A quantum dot of 15 unit cubes in three layers

Layer 1:
· · · ·
A · · ·
B · C ·

Layer 2:
D E · ·
F G H I
J · K ·

Layer 3:
· · · ·
L M N O
· · · ·

Layers are stacked along z, with x to the right and y up the page. Bound the lowest eigenvalue λ of the continuum −∇² in the union of A to O, with ψ = 0 on its surface. How is the kinetic energy shared between the directions?

Bounds, including the ranges in percent, are rounded outwards (lower ones down, upper ones up). Gaps and those ranges come from the printed bounds.

Enlarging the dot lowers λ, so the enclosing 4×3×3 box gives λ ≥ π²(1/16 + 1/9 + 1/9) ≥ 2.810. The ball of the same volume 15, with a radius just under 1.5300, lies lower too (Faber–Krahn), so λ ≥ π²/1.5300² ≥ 4.216. Along a wall-to-wall chord of length ℓ, the kinetic energy is at least π²/ℓ² per unit probability. Summed over the axis-parallel chords through a point, 1/ℓ² is 1/16 + 1/9 + 1/9 = 41/144 in F; 1/16 + 1/4 + 1/4 = 9/16 in G and H; 1/16 + 1/9 + 1 = 169/144 in L; 1/16 + 1/4 + 1 = 21/16 in I, M, N and O; 1/9 + 1/4 + 1 = 49/36 in A, D and J; 1/4 + 1/4 + 1 = 3/2 in B, E and K; and no less in C. So λ ≥ 41π²/144 ≥ 2.810.

A plane section, which costs at least its own lowest level (certified separately), can replace two of the chords. Each cube then pays for its section and for the chord normal to it.

normal | sections and their lower bounds | a cheapest cube | λ ≥
x | ABDFJL 4.31; CHKN 8.58; EGM 9.58; IO 12.33 | F: 4.31 + π²/16 | 4.92
y | AFGHILMNO 3.04; BJ, CK, DE 12.33 | F: 3.04 + π²/9 | 4.13
z | DEFGHIJK 4.44; LMNO 10.48; AB 12.33; C 19.73 | F: 4.44 + π²/9 | 5.53

The inscribed 4×1×2 box FGHILMNO gives λ ≤ 21π²/16 ≤ 12.96. A better trial state mixes the normalized ground states of four boxes, each extended by zero: u₁ on FGHILMNO (4×1×2, level 12.96), u₂ on ABFJ (1×2×2, level 14.81), u₃ on DEFG (2×2×1, level 14.81) and u₄ on HK (1×2×1, level 22.21). Where they overlap, (∫uᵢuⱼ, ∫∇uᵢ·∇uⱼ) is (0.0458, 0.0283) for u₁u₂; (0.216, 1.21) for u₁u₃; (0.208, 1.16) for u₁u₄; (0.114, 0.283) for u₂u₃. These are rounded to the safe side, and ψ = 10u₁ + 4u₂ + 6u₃ + u₄ has ∫ψ² ≥ 192.216 and ∫|∇ψ|² ≤ 2272.578, so λ ≤ 11.83.

Hersch's method gives each shared face its own number p, and adds p∫ψ² over that face to the energy on one side and −p∫ψ² on the other, which changes nothing in total. Each cube then separates into intervals with these Robin coefficients at their ends (∞ at walls), and λ is at least the lowest cube's level. The table gives each interval's two coefficients and its ground state, with rounded constants and coordinates measured within the cube, and adds up the exact levels, each rounded down.

cube | x ends: ground state | y | z | level ≥
A | (∞, ∞): sin(πx) | (1.1, ∞): sin(2.06(1−y)) | (∞, −2.2): sinh(2.14z) | 9.86 + 4.24 − 4.58 = 9.52
B | (∞, ∞): sin(πx) | (∞, −1.1): sinh(0.553y) | (∞, −1): z | 9.86 − 0.31 = 9.55
C | (∞, ∞): sin(πx) | (∞, ∞): sin(πy) | (∞, −3.2): sinh(3.19z) | 9.86 + 9.86 − 10.18 = 9.54
D | (∞, −0.2): sin(1.43x) | (−1.7, ∞): sinh(1.55(1−y)) | (∞, ∞): sin(πz) | 2.05 − 2.42 + 9.86 = 9.49
E | (0.2, ∞): sin(1.69(1−x)) | (−1.9, ∞): sinh(1.80(1−y)) | (∞, ∞): sin(πz) | 2.85 − 3.24 + 9.86 = 9.47
F | (∞, 0.7): sin(1.92x) | (2.2, 1.7): cos(1.70y − 0.91) | (2.2, 1.7): cos(1.70z − 0.91) | 3.68 + 2.88 + 2.88 = 9.44
G | (−0.7, 0.9): sinh(0.635(1−x) + 0.88) | (∞, 1.9): sin(2.27y) | (∞, 1.4): sin(2.15z) | −0.41 + 5.14 + 4.61 = 9.34
H | (−0.9, 2): sinh(0.719(1−x) + 0.38) | (2.6, ∞): sin(2.40(1−y)) | (∞, 1): sin(2.03z) | −0.52 + 5.74 + 4.11 = 9.33
I | (−2, ∞): sinh(1.92(1−x)) | (∞, ∞): sin(πy) | (∞, 0.5): sin(1.84z) | −3.67 + 9.86 + 3.37 = 9.56
J | (∞, ∞): sin(πx) | (∞, −2.2): sinh(2.14y) | (1, ∞): sin(2.03(1−z)) | 9.86 − 4.58 + 4.11 = 9.39
K | (∞, ∞): sin(πx) | (∞, −2.6): sinh(2.57y) | (3.2, ∞): sin(2.48(1−z)) | 9.86 − 6.61 + 6.15 = 9.40
L | (∞, −0.2): sin(1.43x) | (∞, ∞): sin(πy) | (−1.7, ∞): sinh(1.55(1−z)) | 2.05 + 9.86 − 2.42 = 9.49
M | (0.2, 0.8): cos(0.926x − 0.21) | (∞, ∞): sin(πy) | (−1.4, ∞): sinh(1.14(1−z)) | 0.85 + 9.86 − 1.31 = 9.40
N | (−0.8, 1.5): sinh(0.638(1−x) + 0.45) | (∞, ∞): sin(πy) | (−1, ∞): (1−z) | −0.41 + 9.86 = 9.45
O | (−1.5, ∞): sinh(1.29(1−x)) | (∞, ∞): sin(πy) | (−0.5, ∞): sin(1.17(1−z)) | −1.66 + 9.86 + 1.35 = 9.55

Hence λ ≥ 9.33, set by H, which beats the planes' 5.53. Subdividing tightens this. Each row below uses the optimal p on its grid for the lower bound, and Rayleigh–Ritz with piecewise triquadratic functions for the upper one. Graded parts grow as 1:3:5 from both ends.

parts per side | numbers p | functions | lower | upper | gap/upper | time
1 | 19 | 39 | 9.43 | 10.89 | 13% | 7 ms
2 equal | 256 | 591 | 9.77 | 10.69 | 8.6% | 30 ms
4 equal | 2464 | 6111 | 10.14 | 10.58 | 4.2% | 0.4 s
4 graded | 2464 | 6111 | 10.25 | 10.56 | 2.9% | 0.4 s
6 graded | 8784 | 22319 | 10.38 | 10.54 | 1.5% | 4.1 s

Let T be the ground state's kinetic energy along one axis. Multiplying that term by t is the same as dividing lengths along the axis by √t, and the new level is at most 10.54 + (t − 1)T.

axis | t | lower | upper | hence
x | 0.64 | 9.03 | 9.31 | T ≤ 4.20
x | 1.44 | 11.05 | 11.34 | T ≥ 1.15
y | 0.64 | 8.29 | 8.48 | T ≤ 6.25
y | 1.44 | 11.79 | 12.15 | T ≥ 2.84
z | 0.64 | 8.76 | 9.01 | T ≤ 4.95
z | 1.44 | 11.60 | 11.94 | T ≥ 2.40

With 10.38 ≤ λ ≤ 10.54, T is 10% to 41% of λ along x (the best trial state has 22.2%), 26% to 61% of λ along y (the best trial state has 43.4%) and 22% to 48% of λ along z (the best trial state has 34.4%).